A four-state model of the dipole moment μ_z of 3-cyanopyrrole, bounded by hand

3-Cyanopyrrole, C₅H₄N₂, is the planar ring NH–CH–C(CN)–CH–CH, numbered 1 to 5 in that order, with C6–N7 on C3. The ring atoms lie on a circle in the yz plane, with z pointing from its centre to N1 and numbers increasing from +z towards +y, and outside bonds are radial. It has N1–C2 = 1.36, C2–C3 = 1.39, C3–C4 = 1.43, C4–C5 = 1.38, C5–N1 = 1.37, C3–C6 = 1.42, C6–N7 = 1.16, N–H = 1.01 and C–H = 1.09 Å. Take the Coulomb Hamiltonian Ĥ of 8 π electrons (40 more are frozen) in 7 orbitals: π₁² π₂² π₃² π₄² of Hartree–Fock (RHF) in cc-pVDZ, and the 3 virtual π combinations closest to the STO-3G space. A is the dipole moment μ_z, Σqz over all charges q, about the centre of nuclear charge (in D).

Keep only the RHF determinant Φ and the normalized parts π₄² → π₅² of ĤΦ, π₃ → π₅ of AΦ and π₄² → π₆² of ĤΦ. In that order, rounding defines a finite model. With rows separated by semicolons, the energy above Φ's, in 0.01 Eh, is
H = [0, 6, 0, 6; 6, 72, 0, 4; 0, 0, 40, 0; 6, 4, 0, 82],
and A = 5.924 + 0.1B, with
B = [0, 0, 41, 0; 0, 45, 0, 0; 41, 0, −1, 0; 0, 0, 0, 15].
Enclose ⟨B⟩ in the lowest eigenvector ψ of H, whose eigenvalue is E₀. Bounds are rounded outwards.

The bounds on s² and 2sΔ, and the second proof's energy U, are rounded up before they are used. Widths and the percentage come from the printed numbers.

Without its first row and column, H has Gershgorin discs that start at 72 − 4 = 68, 40 and 82 − 4 = 78. By interlacing, its second eigenvalue is at least β = 40. The discs of B give −42 ≤ B ≤ 45. A trial vector with mean energy U and variance σ² is within an angle of ψ whose sine s obeys s² ≤ σ²/(σ² + (β − U)²). If B has mean b and variance Δ² in it, splitting ψ along and across it gives b − 2sΔ − s²(b + 42) ≤ ⟨B⟩ ≤ b + 2sΔ + s²(45 − b).

Φ itself has U = b = 0, σ² = 6² + 6² = 72 and Δ² = 41² = 1681. So s² ≤ 72/(72 + 40²) ≈ 0.0431, 2sΔ ≤ 17.1, and ⟨B⟩ lies in [−19, 20].

First-order perturbation theory gives (1, −6/72, 0/40, −6/82), and 20 times that rounds to v = (20, −2, 0, −1). Then v·v = 405, Hv = (−18, −28, 0, 30) and Bv = (0, −90, 820, −15), so U = −334/405 ≈ −0.82469, σ² = 2008/405 − U² ≈ 4.2779, b = 195/405 ≈ 0.481 and Δ² = 680725/405 − b² ≈ 1681. So s² ≤ 4.2779/(4.2779 + 40.825²) ≈ 0.00257, 2sΔ ≤ 4.16, and ⟨B⟩ lies in [−3.8, 4.8].

Correcting each entry but the first by its residual over H_ii − U gives (20, −2 + 29.6/72.8, 0/40.8, −1 − 29.2/82.8), and 5 times that rounds to v = (100, −8, 0, −7). Then v·v = 10113, Hv = (−90, −4, 0, −6) and Bv = (0, −360, 4100, −105), so U = −8926/10113 ≈ −0.8826263, σ² = 8152/10113 − U² ≈ 0.027062, b = 3615/10113 ≈ 0.357 and Δ² = 16950625/10113 − b² ≈ 1676. So s² ≤ 0.027062/(0.027062 + 40.883²) ≈ 1.62×10⁻⁵, 2sΔ ≤ 0.330, and ⟨B⟩ lies in [0.02, 0.69].

A second proof needs no gap. If H + λB − L is positive, its mean in ψ gives λ⟨B⟩ ≥ L − E₀ ≥ L − U, with U = −0.88262 from the last v. Each L is just under the lowest eigenvalue of H + λB, found numerically, at the best of 12 round λ of each sign. For λ = 0.002 and L = −0.88243 that matrix is [0.88243, 6, 0.082, 6; 6, 72.97243, 0, 4; 0.082, 0, 40.88043, 0; 6, 4, 0, 82.91243]. Eliminating from the last row up, exactly but shown rounded, leaves [0.448237, 5.710538, 0.082; 5.710538, 72.779455, 0; 0.082, 0, 40.88043], then [0.448072, 5.710538; 5.710538, 72.779455], and finally 0.448072 − 5.710538²/72.779455 ≈ 3×10⁻⁶. All pivots are positive, so ⟨B⟩ ≥ (−0.88243 + 0.88262)/0.002 = 0.095.

For λ = −0.002 and L = −0.88381 that matrix is [0.88381, 6, −0.082, 6; 6, 72.79381, 0, 4; −0.082, 0, 40.88581, 0; 6, 4, 0, 82.85381]. Eliminating from the last row up, exactly but shown rounded, leaves [0.44931, 5.710333, −0.082; 5.710333, 72.600699, 0; −0.082, 0, 40.88581], then [0.449145, 5.710333; 5.710333, 72.600699], and finally 0.449145 − 5.710333²/72.600699 ≈ 5×10⁻⁶. All pivots are positive, so ⟨B⟩ ≤ (−0.88381 + 0.88262)/(−0.002) = 0.595.

The second proof's interval is 1.3 times narrower than the first proof's best. Together they put ⟨B⟩ in [0.095, 0.595], and this model's ⟨A⟩ in [5.9335, 5.9835] D. Diagonalization (uncertified) gives E₀ = −0.88295, a second eigenvalue of 40.0 against β = 40, and ⟨B⟩ = 0.345, of whose size the width is 145%. With all ¹A′ states of these orbitals, ⟨A⟩ would be 5.62; the bounds cover neither the truncation nor the rounding.